Random springs in a harmonic diamond chain: the zero-point energy

Atoms of mass 1 (A) and 3 (B) on the infinite diamond chain (each hub A is linked to the next through two B sites, which share a rung) have one displacement x each. An A site (1/3 of all) has 4 side bonds, and a B site has 2 side bonds and 1 rung bond. A bond costs ½K(x_i − x_j)², with K = 2 (side) and 1 (rung). Independently, with probability 1/5, each side bond has its stiffness multiplied by 9.
Bound the quantum ground-state energy per atom, e, with ħ = 1.

Bounds and ranges, including those in percent, are rounded outwards (lower ends down, upper ends up). Gaps and other percentages come from the printed bounds.

Let ξ = 1 or 9 be the factor on a side bond's stiffness, so that ξ_k = ⟨ξᵏ⟩ = 2.6, 17, 146.6, 1313. With D the force-constant matrix in mass-weighted coordinates, e = ½ tr √D per atom. This is 0.8460 to 0.8462 if every ξ = 1, and 2.4242 to 2.4244 if every ξ = 9. It is jointly concave in the ξ's and, as a trace norm, jointly convex in their square roots. By Jensen's inequality, the uniform crystal with ξ = 2.6 gives e ≤ 1.324, and that with ξ = 1.96 = ⟨√ξ⟩² gives e ≥ 1.156. Raising one ξ lowers D^(−1/2), and with it the slope of e in any other, so e is also concave in the probability. Two pure domains thus give e ≥ 4/5 × 0.8460 + 1/5 × 2.4242 ≥ 1.161.

At most μ₀ = 1 mode per atom can have ω > 0. The moments μ_k = tr Dᵏ per atom are sums over closed walks on the springs. Staying on one has the weight K(1/m_i + 1/m_j), and stepping to another at the same atom ±K/m. Using one side bond j times brings a factor ξ_j:
μ₁ = 2/9 + (32/9)ξ₁ = 142/15
μ₂ = 4/27 + (16/27)ξ₁ + (256/27)ξ₂ + (448/27)ξ₁² = 275.04
μ₃ = 8/81 + (16/27)ξ₁ + (64/27)ξ₂ − (32/27)ξ₁² + (2048/81)ξ₃ + (3584/27)ξ₁ξ₂ + 64ξ₁³ = 36222376/3375
μ₄ = 16/243 + (128/243)ξ₁ + (544/243)ξ₂ − (160/243)ξ₁² + (2048/243)ξ₃ + (512/81)ξ₁ξ₂ − (1024/81)ξ₁³ + (16384/243)ξ₄ + (114688/243)ξ₁ξ₃ + (24320/81)ξ₂² + (8704/9)ξ₁²ξ₂ + (3584/27)ξ₁⁴ ≈ 473728.0

Now 2e sums ω over the modes, and μ_k sums ω²ᵏ. By Hölder's inequality, e ≤ ½√(μ₀μ₁) ≤ 1.5384 and e ≥ ½√(μ₁³/μ₂) ≥ 0.8781. Polynomials that are nonnegative for ω ≥ 0 and have no odd power beyond ω, summed over the modes, do better:
(ω − 2)²(ω − 6.5)²(ω² + 17ω + 85.25) = ω⁶ − 105.5ω⁴ + 4787.8125ω² − 15967.25ω + 14407.25 ≥ 0, so 31934.5e ≤ 14407.25μ₀ + 4787.8125μ₁ − 105.5μ₂ + μ₃, or e ≤ 1.2979.
ω(ω − 4)²(ω − 7)²(149ω³ + 3278ω² + 25589ω + 74536) = 149ω⁸ − 20154ω⁶ + 987029ω⁴ − 25852400ω² + 58436224ω ≥ 0, so 116872448e ≥ 25852400μ₁ − 987029μ₂ + 20154μ₃ − 149μ₄, or e ≥ 1.0180.

Such polynomials with n double roots need the moments up to μ_2n, and the best roots are Gauss nodes. The moments are exact, from an expansion in the fluctuations of ξ with the listed number of terms.
n | μ_2n/μ_(2n−1) | terms | e ≥ | e ≤ | gap/upper bound | seconds from n − 1 to n
2 | 44.1 | 112 | 1.025 | 1.297 | 21% | 0.003
3 | 51.7 | 476 | 1.108 | 1.256 | 12% | 0.005
4 | 57.8 | 1818 | 1.140 | 1.241 | 8.1% | 0.009
5 | 62.7 | 6394 | 1.157 | 1.228 | 5.8% | 0.03
6 | 66.6 | 21550 | 1.188 | 1.224 | 2.9% | 0.1
8 | 72.2 | 230603 | 1.1941 | 1.2163 | 1.8% | 1
10 | 75.4 | 2334982 | 1.1990 | 1.2142 | 1.3% | 17
In all, 1.1990 ≤ e ≤ 1.2142.

The random mixture lies 3.1% to 4.6% above two pure domains. At other probabilities, with n = 9:
probability | μ₁ | μ₂ | e ≥ | e ≤ | excess over domains
0.1 | 298/45 | 94708/675 | 1.0198 | 1.0359 | 1.5% to 3.2%
0.25 | 98/9 | 9460/27 | 1.2837 | 1.3022 | 3.4% to 5.0%
0.5 | 18 | 2420/3 | 1.6990 | 1.7158 | 3.8% to 5.0%
0.75 | 226/9 | 37684/27 | 2.0781 | 2.0907 | 2.3% to 3.1%
0.9 | 1322/45 | 1812.8 | 2.2874 | 2.2972 | 0.9% to 1.4%